# A lower bound that keeps the on-site repulsion, by freezing one spin at a time: 4 electrons in 5 orbitals of [H···H···SiH₃]⁺ with H1 0.78 Å from H2 and 2.75 Å from Si

The reacting complex [H···H···SiH₃]⁺, with H1 0.78 Å from H2 and 2.75 Å from Si, in a straight line. Bond lengths in Å: Si–H6 1.46. We keep 4 electrons in 5 atom-centred combinations of RHF/6-31G orbitals, and freeze the other 14. They are 1 = s(H1), 2 = s(H2), 3 = sp(Si→H6), 4 = s(H6), 5 = p(Si). Only the Coulomb integrals (pp|qq) and the larger exchange integrals (pq|pq) are kept, and the mean field of the others is included in h.

H = Σ h_pq E_pq + ½ Σ (pq|rs) (E_pq E_rs − δ_qr E_ps), where E_pq = a†_p↑ a_q↑ + a†_p↓ a_q↓. It is defined by these rounded integrals, in units of 10 millihartree, with h_pq = h_qp and (pq|rs) = (qp|rs) = (rs|pq). Any others are zero.
h11 = −148, h22 = −130, h33 = −134, h44 = −142, h55 = −127, h12 = −33, h13 = −1, h15 = 8, h25 = −2, h34 = −29, h35 = 5, h45 = −5
(11|11) = 80, (11|22) = 47, (11|33) = 20, (11|44) = 15, (11|55) = 23, (22|22) = 81, (22|33) = 14, (22|44) = 12, (22|55) = 16, (33|33) = 48, (33|44) = 39, (33|55) = 38, (44|44) = 82, (44|55) = 28, (55|55) = 39
(35|35) = 5

Proved bounds are rounded outwards, gaps and percentages come from the printed bounds, and a number after “at most” is rounded up. Means, estimates and other approximate numbers below are rounded one at a time, so a list of them can miss its exact total in the last digit, and one that shows as zero may just be small.

The aim is to bound the lowest energy E of 4 electrons from below, by an argument whose matrices have only one row for each orbital. Write n1 = E_11, T12 = E_12 + E_21 and so on, and |A|² = A†A.

## A trial state

For an upper bound use a Gutzwiller state ψ. Start from the determinant with these molecular orbitals, given as unnormalized combinations of orbitals 1 to 5:
two electrons in each of (19, 20, 0, 0, −3) and (0, 0, 17, 20, 0)
Expand it in occupations of the original orbitals, and multiply each term by g_p for every doubly occupied p, with g = (0.95, 0.65, 1, 0.65, 0.65).
Summing exactly over its 36 determinants gives, for the occupations and the main hops,
⟨n1⟩ ≈ 1.09, ⟨n2⟩ ≈ 0.88, ⟨n3⟩ ≈ 1.04, ⟨n4⟩ ≈ 0.96, ⟨n5⟩ ≈ 0.03, ⟨T12⟩ ≈ 1.91, ⟨T15⟩ ≈ −0.35, ⟨T34⟩ ≈ 1.95, ⟨T35⟩ ≈ 0.00, ⟨T45⟩ ≈ 0.00
The one-electron part of H has the mean −676.91 and the repulsion 170.62, both rounded up, so E ≤ −506.29.

## Dropping the fluctuations

Measure the charges from round values near their means, δn = n − (1.1, 0.9, 1, 1, 0), and let W = ½ Σ (pp|qq) δn_p δn_q, summed over all p and q. Each exchange integral contributes ½ (pq|pq)(T_pq² − n_p − n_q) to H. Centre its square in the same way, and let
X = 2.5 T35²
Then
H − W − X = −293.635 − 22.7 n1 − 19.9 n2 − 38.9 n3 − 34.7 n4 − 43.3 n5 − 33 T12 − T13 + 8 T15 − 2 T25 − 29 T34 + 5 T35 − 5 T45
Call the matrix of this one-electron operator F. Its eigenvalues, rounded down and checked exactly, are −65.92, −56.1, −43.7, −6.41 and 12.61. The Coulomb matrix (pp|qq) is positive definite, so dropping W and X and filling the lowest levels gives Onsager's bound, E ≥ −293.635 − 2·65.92 − 2·56.1 = −537.675.

That is about 31.39 below the upper bound, and ⟨W⟩ in ψ accounts for 23.77 of it, because hopping keeps the charges fluctuating:
⟨δn1²⟩ ≈ 0.39, ⟨δn2²⟩ ≈ 0.38, ⟨δn3²⟩ ≈ 0.40, ⟨δn4²⟩ ≈ 0.40, ⟨δn5²⟩ ≈ 0.03

## How much on-site repulsion can be kept

The next argument can handle on-site terms ½ u_p δn_p², so take as much of them out of W as leaves the rest a sum of squares. Then Σ u_p c_p² can't exceed Σ (pp|qq) c_p c_q for any charges c that add up to zero. The tightest limits from moving one charge between two orbitals, along with the tightest for each orbital, are
u1 + u2 ≤ 67, u3 + u4 ≤ 52, u3 + u5 ≤ 11, u4 + u5 ≤ 65
Each unit of u_p gains about ½ ⟨δn_p²⟩, and the estimates here use unrounded values. Equal values can go up to about 4.7, for an estimated gain of 3.7. By this estimate, it is better to spend where the fluctuation is largest for its coefficient in these limits. Within the limits from every possible c, we maximize a weighted sum of the √(u_p + ū), where ū is the limit for equal values. We try weighting by the fluctuations, and then by how fast each u_p raises the next argument's bound, and keep the u with the higher bound. Tuning numerically gives
u = (29, 36, 0, 45, 6), with an estimated gain of 21.4.
With these values, the rest of W is smallest on a pattern of charges near c = (2, −2, 0, 1, −1), which gives the limit 4 u1 + 4 u2 + u4 + u5 ≤ 317.
The δn add up to zero, so eliminate δn5 from W′ = W − ½ Σ u_p δn_p² and complete the square in each of the others in turn. The weights are about 19, 0.88, 0.90 and 1.2, all positive, so W′ ≥ 0, and dropping it leaves a Hubbard model.

## Freezing one spin at a time

Let z_p = n_p − 1 and s_pσ = 2 a†_pσ a_pσ − 1, which is ±1. Then ½ u_p z_p² = Δ_p (1 + s_p↑ s_p↓), with Δ = u/4. Following Langer and Mattis, give half of this interaction to each spin. The up electrons then move in a potential ±Δ_p that the down electrons set:
K↑ = Σ M_pq (a†_p↑ a_q↑ − ½ δ_pq), with M_pq = f_pq + δ_pq Δ_p s_p↓,
and likewise for K↓. Off the diagonal, f = F. On it, f_pp = F_pp − u_p z̄_p − μ − v_p, where z̄ = z − δn is roughly the mean of z, and μ is a chemical potential, which is tuned, and usually puts zero between the filled and empty eigenvalues of f, or near a half-filled one. The terms v_p z_p are held back to cancel ones that the squares will produce, so v is adjusted to match those, both before and after the squares are rounded. Take
Δ = (7.25, 9, 0, 11.25, 1.5)
z̄ = (0.1, −0.1, 0, 0, −1)
μ = −45
v = (0.2, 3, 0, 0.3, 1.1)
Then f has the diagonal (19.2, 25.7, 6.1, 10, 6.6). The constant gains tr F + Σ Δ + ½ Σ u z̄² + μ Σ z, and becomes −293.635 − 159.5 + 29 + 3.325 + 45 = −375.81. So
H ≥ K↑ + K↓ − 375.81 + 0.2 z1 + 3 z2 + 0.3 z4 + 1.1 z5

For two vectors χ and φ, let C = Σ χ_p a_p↑ and B = Σ (Mφ)_p a_p↑. The s_p↓ commute with every a_q↑, so B†B + BB† is just |Mφ|², and the terms with six fermion operators cancel between these two squares:
|wC + B|² + |wC† − B†|² = w² |χ|² + |Mφ|² + w ([C†, B] + [B†, C])
If the χ and φ run over dual bases, the commutators add up to 4K↑. Since s² = 1, |Mφ|² = φ·Qφ + 2 Σ Δ_p φ_p (fφ)_p s_p↓, where Q = f² + Δ². So, dividing by 4w and adding the two spins,
K↑ + K↓ ≥ −Σ (w |χ|² + φ·Qφ/w)/2 − Σ r_p z_p, with r_p = Δ_p Σ φ_p (fφ)_p/w,
where the unlabelled sums run over the basis, and each member has its own w > 0. Call the first sum the cost. The lower triangle of Q, rounded, is
1: 1575
2: −1498, 1834
3: 15, 23, 904
4: −11, 10, −492, 1093
5: 267, −329, 201, −228, 164

## Choosing the basis

The simplest choice makes χ = φ each orbital in turn, with w = √Q_pp. The cost is then about 39.7 + 42.8 + 30.1 + 33.1 + 12.8 = 158.5, which would give about −534.3 if the terms in z still cancelled. That wastes the off-diagonal part of Q. Replacing the basis vector φ⁽ᵏ⁾ by φ⁽ᵏ⁾ − x φ⁽ʲ⁾, and χ⁽ʲ⁾ by χ⁽ʲ⁾ + x χ⁽ᵏ⁾, keeps the bases dual. To second order it is best at x = Q_jk/(w_j (w_j + w_k)), where it gains Q_jk²/(2 w_j w_k (w_j + w_k)). These are the pairs with a Q_jk that is not rounded to zero, or the twelve largest if there are more, worked out from the unrounded Q.

| j, k | x | estimated gain |
| --- | --- | --- |
| 1, 2 | −0.46 | 8.00 |
| 1, 3 | 0.01 | 0.00 |
| 1, 4 | 0.00 | 0.00 |
| 1, 5 | 0.13 | 1.34 |
| 2, 3 | 0.01 | 0.00 |
| 2, 4 | 0.00 | 0.00 |
| 2, 5 | −0.14 | 1.77 |
| 3, 4 | −0.26 | 1.93 |
| 3, 5 | 0.16 | 1.22 |
| 4, 5 | −0.15 | 1.34 |

No basis can bring the cost below the trace of √Q, which is about 139.6. That is reached when Σ w χχᵀ = √Q, so take the χ from completing squares in √Q, which to first order gives the x above. We choose the basis before the last adjustment of v, and so with a Q slightly different from the one shown. The dual vectors φ form a triangular matrix. Round it to one decimal, move entries below its diagonal by 0.1 where that lowers the cost, and drop those that gain almost nothing. The χ are then the exact duals of the φ, and are shown rounded. Each w is near √(φ·Qφ/|χ|²), and each cost (w |χ|² + φ·Qφ/w)/2 is rounded up.

| φ | χ | φ·Qφ | w | cost |
| --- | --- | --- | --- | --- |
| (1, 0, 0, 0, 0) | (1, −0.6, 0, 0, 0.12) | 1575 | 34 | 46.53 |
| (0.6, 1, 0, 0, 0) | (0, 1, 0, 0, −0.2) | 604.323 | 24 | 25.08 |
| (0, 0, 1, 0, 0) | (0, 0, 1, −0.3, 0.13) | 904 | 29 | 31.64 |
| (0, 0, 0.3, 1, 0) | (0, 0, 0, 1, −0.1) | 878.8 | 29 | 29.8 |
| (0, 0.2, −0.1, 0.1, 1) | (0, 0, 0, 0, 1) | 49.3 | 7 | 7.03 |

They give r ≈ (0.201, 3.020, 0.000, 0.328, 1.114). Since |z_p| ≤ 1, what is left of Σ (v_p − r_p) z_p is at least −0.07. Hence
E ≥ −375.81 − 46.53 − 25.08 − 31.64 − 29.8 − 7.03 − 0.07 = −515.96
which closes 69% of the gap between Onsager's bound and the upper bound.

## Where the slack is

The lower bound is at most 9.67 below the upper bound. Evaluating each nonnegative part in ψ shows where that slack lies.

| part | slack |
| --- | --- |
| W′, the repulsion that was dropped | 2.34 |
| X, the exchange squares | 2.60 |
| the squares of the first row | 0.42 |
| the squares of the second row | 1.37 |
| the squares of the third row | 0.82 |
| the squares of the fourth row | 0.49 |
| the squares of the fifth row | 1.52 |
| rounding, and the leftover terms in z | 0.11 |

## Result

So −515.96 ≤ E ≤ −506.29 is proved for this Hamiltonian. The window is 9.67 wide (about 97 millihartree). Diagonalizing in floating point gives E ≈ −506.47, which isn't part of the proof.

# The same method for 4 electrons in 5 orbitals of [H···H···SiH₃]⁺ with H1 0.89 Å from H2 and 1.86 Å from Si

The reacting complex [H···H···SiH₃]⁺, with H1 0.89 Å from H2 and 1.86 Å from Si, in a straight line. Bond lengths in Å: Si–H6 1.46. We keep 4 electrons in 5 atom-centred combinations of RHF/6-31G orbitals, and freeze the other 14. They are 1 = s(H1), 2 = s(H2), 3 = sp(Si→H6), 4 = s(H6), 5 = p(Si). Only the Coulomb integrals (pp|qq) and the larger exchange integrals (pq|pq) are kept, and the mean field of the others is included in h.

H = Σ h_pq E_pq + ½ Σ (pq|rs) (E_pq E_rs − δ_qr E_ps), where E_pq = a†_p↑ a_q↑ + a†_p↓ a_q↓. It is defined by these rounded integrals, in units of 10 millihartree, with h_pq = h_qp and (pq|rs) = (qp|rs) = (rs|pq). Any others are zero.
h11 = −168, h22 = −139, h33 = −146, h44 = −149, h55 = −138, h12 = −30, h13 = −5, h14 = −1, h15 = 20, h23 = 1, h24 = −1, h25 = −3, h34 = −29, h35 = 5, h45 = −4
(11|11) = 84, (11|22) = 46, (11|33) = 27, (11|44) = 19, (11|55) = 31, (22|22) = 79, (22|33) = 18, (22|44) = 14, (22|55) = 20, (33|33) = 48, (33|44) = 39, (33|55) = 39, (44|44) = 82, (44|55) = 29, (55|55) = 40
(35|35) = 5

The aim is to bound the lowest energy E of 4 electrons from below, by an argument whose matrices have only one row for each orbital.

## A trial state

For an upper bound use a Gutzwiller state ψ. Start from the determinant with these molecular orbitals, given as unnormalized combinations of orbitals 1 to 5:
two electrons in each of (20, 19, 1, −1, −8) and (0, −1, 16, 20, 0)
Expand it in occupations of the original orbitals, and multiply each term by g_p for every doubly occupied p, with g = (0.95, 0.6, 1, 0.65, 0.65).
Summing exactly over its 81 determinants gives, for the occupations and the main hops,
⟨n1⟩ ≈ 1.08, ⟨n2⟩ ≈ 0.74, ⟨n3⟩ ≈ 1.00, ⟨n4⟩ ≈ 1.01, ⟨n5⟩ ≈ 0.17, ⟨T12⟩ ≈ 1.73, ⟨T13⟩ ≈ 0.15, ⟨T15⟩ ≈ −0.86, ⟨T34⟩ ≈ 1.95, ⟨T35⟩ ≈ −0.06
The one-electron part of H has the mean −728.717 and the repulsion 189.126, both rounded up, so E ≤ −539.59.

## Dropping the fluctuations

Measure the charges from round values near their means, δn = n − (1.1, 0.7, 1, 1, 0.2), and let W = ½ Σ (pp|qq) δn_p δn_q, summed over all p and q. Each exchange integral contributes ½ (pq|pq)(T_pq² − n_p − n_q) to H. Centre its square in the same way, and let
X = 2.5(T35 + 0.1)²
Then
H − W − X = −306.64 − 33.2 n1 − 36.6 n2 − 35.4 n3 − 32.5 n4 − 36.4 n5 − 30 T12 − 5 T13 − T14 + 20 T15 + T23 − T24 − 3 T25 − 29 T34 + 4.5 T35 − 4 T45
Its eigenvalues, rounded down and checked exactly, are −71.03, −61.84, −40.19, −3.79 and 2.73. The Coulomb matrix (pp|qq) is positive definite, so dropping W and X and filling the lowest levels gives Onsager's bound, E ≥ −306.64 − 2·71.03 − 2·61.84 = −572.38.

That is about 32.79 below the upper bound, and ⟨W⟩ in ψ accounts for 26.32 of it, because hopping keeps the charges fluctuating:
⟨δn1²⟩ ≈ 0.41, ⟨δn2²⟩ ≈ 0.36, ⟨δn3²⟩ ≈ 0.40, ⟨δn4²⟩ ≈ 0.39, ⟨δn5²⟩ ≈ 0.15

## How much on-site repulsion can be kept

The next argument can handle on-site terms ½ u_p δn_p², so take as much of them out of W as leaves the rest a sum of squares. Then Σ u_p c_p² can't exceed Σ (pp|qq) c_p c_q for any charges c that add up to zero. The tightest limits from moving one charge between two orbitals, along with the tightest for each orbital, are
u1 + u2 ≤ 71, u1 + u5 ≤ 62, u3 + u4 ≤ 52, u3 + u5 ≤ 10, u4 + u5 ≤ 64
Equal values can go up to about 4.2, for an estimated gain of 3.5. Tuning numerically gives
u = (31, 36, 2, 44, 2), with an estimated gain of 21.9.
With these values, the rest of W is smallest on a pattern of charges near c = (1, −1, −1, 1, 0), which gives the limit u1 + u2 + u3 + u4 ≤ 115.
The δn add up to zero, so eliminate δn5 from W′ = W − ½ Σ u_p δn_p² and complete the square in each of the others in turn. The weights are about 15, 1.7, 1.5 and 0.89, all positive, so W′ ≥ 0, and dropping it leaves a Hubbard model.

## Freezing one spin at a time

Take
Δ = (7.75, 9, 0.5, 11, 0.5)
z̄ = (0.1, −0.3, 0, 0, −0.8)
μ = −47
v = (−0.4, 3.7, 0, 0.9, 0.3)
Then f has the diagonal (11.1, 17.5, 11.6, 13.6, 11.9). The constant gains tr F + Σ Δ + ½ Σ u z̄² + μ Σ z, and becomes −306.64 − 174.1 + 28.75 + 2.415 + 47 = −402.575. So
H ≥ K↑ + K↓ − 402.575 − 0.4 z1 + 3.7 z2 + 0.9 z4 + 0.3 z5

The lower triangle of Q, rounded, is
1: 1509
2: −922, 1298
3: −25, 195, 1022
4: 70, −18, −745, 1165
5: 532, −680, 119, −250, 587

## Choosing the basis

The simplest choice makes χ = φ each orbital in turn, with w = √Q_pp. The cost is then about 38.8 + 36.0 + 32.0 + 34.1 + 24.2 = 165.1, which would give about −567.7 if the terms in z still cancelled. That wastes the off-diagonal part of Q. These are the pairs with a Q_jk that is not rounded to zero, or the twelve largest if there are more, worked out from the unrounded Q.

| j, k | x | estimated gain |
| --- | --- | --- |
| 1, 2 | −0.32 | 4.06 |
| 1, 3 | −0.01 | 0.00 |
| 1, 4 | 0.02 | 0.03 |
| 1, 5 | 0.22 | 2.38 |
| 2, 3 | 0.08 | 0.24 |
| 2, 4 | −0.01 | 0.00 |
| 2, 5 | −0.31 | 4.39 |
| 3, 4 | −0.35 | 3.85 |
| 3, 5 | 0.07 | 0.16 |
| 4, 5 | −0.13 | 0.64 |

No basis can bring the cost below the trace of √Q, which is about 147.6. That is reached when Σ w χχᵀ = √Q, so take the χ from completing squares in √Q, which to first order gives the x above.

| φ | χ | φ·Qφ | w | cost |
| --- | --- | --- | --- | --- |
| (1, 0, 0, 0, 0) | (1, −0.3, −0.03, 0.08, 0.18) | 1509 | 37 | 41.3 |
| (0.3, 1, 0, 0, 0) | (0, 1, 0.1, 0.06, −0.296) | 881 | 28 | 31.15 |
| (0, −0.1, 1, 0, 0) | (0, 0, 1, −0.4, 0.14) | 996 | 29 | 34.28 |
| (−0.1, −0.1, 0.4, 1, 0) | (0, 0, 0, 1, −0.1) | 718 | 27 | 26.94 |
| (−0.1, 0.3, −0.1, 0.1, 1) | (0, 0, 0, 0, 1) | 208.7 | 14 | 14.46 |

They give r ≈ (−0.43, 3.71, 0.02, 0.90, 0.29). Since |z_p| ≤ 1, what is left of Σ (v_p − r_p) z_p is at least −0.07. Hence
E ≥ −402.575 − 41.3 − 31.15 − 34.28 − 26.94 − 14.46 − 0.07 = −550.775
which closes 66% of the gap between Onsager's bound and the upper bound.

## Where the slack is

The lower bound is at most 11.19 below the upper bound.

| part | slack |
| --- | --- |
| W′, the repulsion that was dropped | 4.39 |
| X, the exchange squares | 2.50 |
| the squares of the first row | 0.61 |
| the squares of the second row | 0.48 |
| the squares of the third row | 0.72 |
| the squares of the fourth row | 0.79 |
| the squares of the fifth row | 1.60 |
| rounding, and the leftover terms in z | 0.09 |
| rounding of the total and of the rows above | 0.01 |

## Result

So, rounding outwards, −550.78 ≤ E ≤ −539.59 is proved for this Hamiltonian. The window is 11.19 wide (about 112 millihartree). Diagonalizing in floating point gives E ≈ −539.74, which isn't part of the proof.